Pairing of 22 active neutrons in orbits of a spherical Nilsson potential: quasi-spin bounds

Above a frozen core, the model keeps six levels (0h11/2, 1f7/2, 0h9/2, 2p3/2, 0i13/2, 1f5/2) at ε = 0, 4, 5.3, 6.6, 6.7, 7.4 MeV, with room for 6, 4, 5, 2, 7, 3 time-reversed pairs. Of the 22 neutrons, one in 0h9/2 and one in 2p3/2 stay unpaired (seniority 2), and their fixed energy 11.9 is left out. With p_j pairs in level j, and S₊ = Σ S_j₊ creating a pair in any state,
H = 8 p₂ + 10.6 p₃ + 13.2 p₄ + 13.4 p₅ + 14.8 p₆ − G S₊S₋, G = 1.5 MeV.
Bound the lowest energy E in this sector.

Bounds are rounded outwards (lower ones down, upper ones up), and the terms that go into them to the safe side. Gaps come from the printed numbers, unless stated otherwise.

Blocking leaves Ω = 6, 4, 4, 1, 7, 3 places for 10 pairs. The levels are quasi-spins 3, 2, 2, 1/2, 7/2, 3/2, with S_j₊S_j₋ = p_j(Ω_j − p_j + 1). The Fermi sea p = (6, 4, 0, 0, 0, 0) gives E ≤ 32 − 1.5·(6·1 + 4·1) = 17. The total quasi-spin is ≤ 25/2, so its Casimir gives S₊S₋ ≤ 10·16 = 160 and E ≥ 32 − 1.5·160 = −208. The state φ that attains 160 fills each level to 2/5, and has energy (2/5)·225.8 − 240 ≤ −149.6.

Cauchy–Schwarz. With weights w = 0.24, 0.17, 0.15, 0.07, 0.25, 0.12 of sum 1, S₊S₋ ≤ Σ S_j₊S_j₋/w_j, so H ≥ Σ f_j(p_j) with convex f_j:
f₁ = −(1.5/0.24) p(7 − p), increments −37.5, −25.0, −12.5, 0, 12.5, 25.0
f₂ = 8 p − (1.5/0.17) p(5 − p), increments −27.3, −9.6, 8.0, 25.6
f₃ = 10.6 p − (1.5/0.15) p(5 − p), increments −29.4, −9.4, 10.6, 30.6
f₄ = 13.2 p − (1.5/0.07) p(2 − p), increments −8.2
f₅ = 13.4 p − (1.5/0.25) p(8 − p), increments −28.6, −16.6, −4.6, 7.4, 19.4, 31.4, 43.4
f₆ = 14.8 p − (1.5/0.12) p(4 − p), increments −22.7, 2.3, 27.3
The 10 smallest increments end at −9.4 (next: −8.2) and give p = (3, 2, 2, 0, 2, 1), so E ≥ −75 − 36.95 − 38.8 + 0 − 45.2 − 22.7 ≥ −218.7.

Pair vibrations (RPA). Close the lowest level, with six pairs and energy 0. Let b = S_j₋/√Ω_j above and S_j₊/√Ω_j below. Then b†b is at most the number of excitations and [b, b†] ≤ 1, so Bogoliubov's sum of squares for true bosons, if stable, still bounds H from below. Give the bosons the coupling 0.21, and bound the other 1.29 of G by the Casimir. The modes solve
6/z + 4/(8 − z) + 4/(10.6 − z) + 1/(13.2 − z) + 7/(13.4 − z) + 3/(14.8 − z) = 1/0.21.
At z = 5.42 the left side is at most 1.108 + 1.551 + 0.773 + 0.129 + 0.878 + 0.320 < 1/0.21, so this chemical potential is stable, and the root below that is ≤ 2.3. Its shift from the closed level gives the zero-point energy, and the four extra pairs count at the chemical potential, so E ≥ 0 + 4·5.42 − (2.3 − 0) − 1.29·160 ≥ −187.1.

Barta. No off-diagonal element of H is positive, so E is at least the least local energy Hψ/ψ of any ψ > 0. With the amplitude Π x_j^p_j on each placement of the 10 pairs, Hψ/ψ = Σ 2ε_j p_j − G[10 + (Σ p_j/x_j)(Σ (Ω_j − p_j) x_j)]. For x = 1, 0.805, 0.745, 0.7, 0.697, 0.674, the five lowest of the 931 fillings p and the highest are
(0, 0, 0, 1, 6, 3): 138 − 1.5·(10 + 14.488·12.897) ≥ −157.28
(0, 0, 0, 0, 7, 3): 138.2 − 1.5·(10 + 14.4941·12.9) ≥ −157.27
(0, 0, 4, 1, 2, 3): 126.8 − 1.5·(10 + 14.1182·12.705) ≥ −157.26
(0, 0, 1, 1, 5, 3): 135.2 − 1.5·(10 + 14.3955·12.849) ≥ −157.26
(0, 0, 3, 1, 3, 3): 129.6 − 1.5·(10 + 14.2107·12.753) ≥ −157.25
(2, 4, 0, 0, 1, 3): 89.8 − 1.5·(10 + 12.8548·11.862) ≥ −153.93
So E ≥ −157.28.

Two-level pieces. Write H as a sum of five pieces, each with one step of the spectrum and a share of G, so that E is at least the sum of their minima. With q pairs above level k, a piece is tridiagonal in q, for two quasi-spins that Perron–Frobenius makes maximal.
k | piece | quasi-spins | q | lowest ≥
1 | 8 q − 0.81 S₊S₋ | 3, 19/2 | 4 to 10 | −72.53
2 | 2.6 q − 0.3 S₊S₋ | 5, 15/2 | 0 to 10 | −33.77
3 | 2.6 q − 0.285 S₊S₋ | 7, 11/2 | 0 to 10 | −35.61
4 | 0.2 q − 0.015 S₊S₋ | 15/2, 5 | 0 to 10 | −1.76
5 | 1.4 q − 0.09 S₊S₋ | 11, 3/2 | 0 to 3 | −13.22
Piece 1 has diagonal (−24.7, −28.85, −29.76, −27.43, −21.86, −13.05, −1) and off-diagonal −0.81·(√450, √840, √1092, √1152, √990, √600). Shifted by 72.53, its pivots are 47.8, 37.5, 28.1, 19.6, 12.1, 5.67, 2.1 > 0.
Piece 5 has diagonal (−11.7, −10.21, −8.36, −6.15) and off-diagonal −0.09·(√390, √504, √360). Shifted by 13.22, its pivots are 1.52, 0.932, 0.478, 0.97 > 0.
Summing all five, E ≥ −156.89.

The projected BCS state (S₁₊ + 0.8 S₂₊ + 0.75 S₃₊ + 0.7 S₄₊ + 0.7 S₅₊ + 0.67 S₆₊)¹⁰|blocked⟩/10! has a squared norm of about 32685, the t¹⁰ coefficient of (1 + t)⁶ (1 + 0.64 t)⁴ (1 + 0.5625 t)⁴ (1 + 0.49 t) (1 + 0.49 t)⁷ (1 + 0.4489 t)³. It has ⟨p⟩ ≈ 3.14, 1.63, 1.51, 0.343, 2.40, 0.969 and, from unrounded values, Σ 2ε_j⟨p_j⟩ ≤ 80.1229 and ⟨S₊S₋⟩ ≥ 156.6134, so E ≤ 80.1229 − 1.5·156.6134 ≤ −154.797. Barta's least and greatest local energies Hψ/ψ for a converged ψ > 0 (931 components, 30 ms) give −154.802 ≤ E ≤ −154.801, with ⟨p⟩ ≈ 3.15, 1.64, 1.51, 0.343, 2.39, 0.973. That upper bound is a gain of 171.801 MeV on the sea, of which this projected state misses 0.0023%.

The column G = 1.5 gives the gap from each lower bound above to −154.801, as a share of that gain. The other two use their own gains, and retuned, unrounded bounds.
method | G = 0.375 | G = 1.5 | G = 6 | time
Casimir | 214% | 31% | 6.8% | <1 ms
Cauchy–Schwarz | 69% | 37% | 30% | 60 ms
bosons | 97% | 19% | 4.3% | 0.1 s
Barta | 30% | 1.4% | 0.068% | 70 ms
two-level pieces | 32% | 1.2% | 0.062% | 0.1 s